Moment hierarchy for a Kitaev–Γ-type model on the simplex-decorated martini lattice, K = (−1, −1, −1, −1, −1), Γ = −0.3

Spins 1/2 with Pauli matrices σ = (X, Y, Z) sit on the infinite martini lattice with every site replaced by a fully connected group of sites, one for each of its bonds. Its 2D cell has twelve sites (A1 to A3, B1 to B6, C1 to C3), and C3(−1,0) is C3 shifted by (−1,0) cells. Each cell's 18 bonds form five symmetry classes:
class 1, K₁ = −1: x-bonds A1–B1, A3–B6; y-bonds A1–B2, A2–B4; z-bonds A2–B3, A3–B5 (making three-site paths)
class 2, K₂ = −1: x-bond B3–B4; y-bond B5–B6; z-bond B1–B2 (making dimers)
class 3, K₃ = −1: x-bond C2–C3; y-bond C1–C2; z-bond C1–C3 (making triangles)
class 4, K₄ = −1: x-bond B2–B5; y-bond B1–B3; z-bond B4–B6 (making dimers)
class 5, K₅ = −1: x-bond A2–C1; y-bond A3–C3(−1,0); z-bond A1–C2(0,−1) (making dimers)
H = Σ K σᵞᵢσᵞⱼ + Γ Σ (σᵅᵢσᵝⱼ + σᵝᵢσᵅⱼ) counts each bond once, with Γ = −0.3. Here γ is the bond's own axis, and α and β are the other two. Bound the ground-state energy per site, e.

Bounds and proved ranges are rounded outwards (lower ends down, upper ends up). Gaps and percentages come from the printed numbers.

Let k₁, k₂, k₃, k₄, k₅ be the means of ⟨σᵞσᵞ⟩ over each class and g₁, g₂, g₃, g₄, g₅ those of ⟨σᵅσᵝ + σᵝσᵅ⟩ over each class. Then e = −0.5 k₁ − 0.25 k₂ − 0.25 k₃ − 0.25 k₄ − 0.25 k₅ − 0.15 g₁ − 0.075 g₂ − 0.075 g₃ − 0.075 g₄ − 0.075 g₅. A symmetry that permutes the bonds' axes permutes X, Y and Z with them, by a rotation that includes time reversal if the permutation is odd. One bond is diagonal in Bell states, with levels 1, 1, −0.4, −1.6. Term by term, e ≥ −(3/2) × 1.6 = −2.4000.

Any state bounds e from above. These repeat a unit along the given cell vectors, perhaps with commuting or disjoint gates on top, so that interval arithmetic can evaluate them on the infinite lattice.
optimized unit | repeated by | e ≤
twelve unentangled spins | (1,0) (0,1) | −0.8 + 10⁻⁶
twelve spins with 18 commuting gates exp(−iθSᶻSᶻ), one a bond, in local axes | (1,0) (0,1) | −1.1230
two 12-site clusters | (1,0) (1,−2) | −1.1379
one 12-site cluster joined by two 4-site gates | (1,0) (0,1) | −1.1558

The matrix ⟨P†Q⟩ over any list of operators is positive semidefinite in every state. A ground state averaged over symmetries keeps its energy, so entries can be equated under translations and 6 point operations, and many vanish or coincide by spin symmetries and time reversal. Optimizing over the remaining entries, or moments, is a semidefinite program, whose dual certificate is verified in interval arithmetic. Lists are centred on A1, B1 and C1, with 1 included, and reach is the sum of an operator's sites' distances from the centre, in bonds. For example, with A1, B1, B2, C2(0,−1) as sites 0 to 3, the matrix's real part includes
P \ Q | X₀ | X₁ | Y₃ | iZ₀Y₂ | iZ₀Z₁
X₀ | 1 | k₁ | (1/2)g₅ | k₁ | ⟨Y₀Z₁⟩
X₁ | k₁ | 1 | ⟨X₁Y₃⟩ | 0 | ⟨Z₀Y₁⟩
Y₃ | (1/2)g₅ | ⟨X₁Y₃⟩ | 1 | 0 | 0
iZ₀Y₂ | k₁ | 0 | 0 | 1 | ⟨Z₁Y₂⟩
iZ₀Z₁ | ⟨Y₀Z₁⟩ | ⟨Z₀Y₁⟩ | 0 | ⟨Z₁Y₂⟩ | 1

rung | operators added (how many at each centre) | moments | e ≥ | relative gap to −1.1558 | seconds
1 | X, Y, Z to reach 1 (12+12+12); H's own bond strings to reach 1 (9+9+9) | 40 | −1.3439 | 16% | <0.1
2 | X, Y, Z to reach 2 (24+24+24); H's own bond strings to reach 4 (27+27+27) | 333 | −1.3381 | 16% | 0.1
3 | other Pauli strings on bonds to reach 2 (24+24+24) | 529 | −1.2789 | 11% | 0.2
4 | products of spins two steps apart to reach 2 (54+54+54) | 1284 | −1.2450 | 7.7% | 1
5 | three-spin products to reach 2 (81+81+81) | 1284 | −1.2319 | 6.6% | 2
6 | X, Y, Z to reach 3 (42+39+42); H's own bond strings to reach 5 (45+45+45); other Pauli strings on bonds to reach 4 (54+54+54); three-spin products to reach 3 (189+189+189) | 4256 | −1.1988 | 3.7% | 27
Three-spin products live on connected triples.

Starting from rung 5's −1.2319, each group of operators is either dropped or extended by one shell, and the extensions' gains were used to choose rung 6:
operators | e ≥ if dropped | next reach (how many) | moments | e ≥ if extended
X, Y, Z | −1.2345 | 3 (42+39+42) | 2171 | −1.2172
H's own bond strings | −1.2376 | 5 (45+45+45) | 2052 | −1.2181
other Pauli strings on bonds | −1.2334 | 3 (48+48+48) | 2002 | −1.2172
products of spins two steps apart | −1.2502 | 3 (72+72+72) | 1777 | −1.2296
three-spin products | −1.2450 | 3 (189+189+189) | 1984 | −1.2103
Dropping products of spins two steps apart costs most, 0.0183 or 24% of that rung's gap. Of the extensions that were run, that of three-spin products gains most, 0.0216 or 28% of that rung's gap. Adding other Pauli strings on bonds gained 0.0592 at first, but only 0.0015 of that is lost by dropping them now.

Rung 6 raises the −2.4000 found by hand to −1.1988, with a separate certificate that isn't printed. So −1.1988 ≤ e ≤ −1.1558, which is 0.3558 to 0.3988 below the unentangled state's −0.8. Diagonalizing 12 sites with periods (1,0) (0,1) gives an uncertified −1.1831. Minimizing and maximizing a mean under rung 5 and e ≤ −1.1558 bounds it too.
symmetry-averaged mean | rung 6, uncertified | best trial state | proved range
k₁ | 0.454 | 0.413 | 0.177 to 0.644
k₂ | 0.453 | 0.420 | −0.011 to 0.824
k₃ | 0.455 | 0.404 | not run
k₄ | 0.618 | 0.647 | not run
k₅ | 0.620 | 0.647 | not run
g₁ | 0.945 | 1.056 | not run
g₂ | 0.945 | 1.055 | not run
g₃ | 0.946 | 1.073 | not run
g₄ | 1.011 | 0.727 | not run
g₅ | 1.014 | 0.630 | −0.147 to 1.799

At other values of Γ, rung 5 and a state with commuting gates, its repeating unit and angles chosen afresh for each row, give these bounds, beside some of the rung's uncertified means:
Γ | e ≥ | e ≤ | relative gap | g₁ | g₂ | g₃ | g₄ | g₅
−0.9 | −2.1494 | −1.9452 | 10% | 0.99 | 0.98 | 1.00 | 1.13 | 1.11
−0.7 | −1.8400 | −1.6693 | 10% | 0.98 | 0.97 | 0.99 | 1.12 | 1.11
−0.5 | −1.5334 | −1.3661 | 12% | 0.97 | 0.96 | 0.98 | 1.12 | 1.10
−0.1 | −0.9435 | −0.8560 | 10% | 0.72 | 0.74 | 0.71 | 1.24 | 1.29
0.1 | −0.9290 | −0.7900 | 18% | −0.51 | −0.53 | −0.49 | −1.14 | −1.43
0.5 | −1.4506 | −1.2776 | 14% | −0.72 | −0.71 | −0.72 | −1.31 | −1.33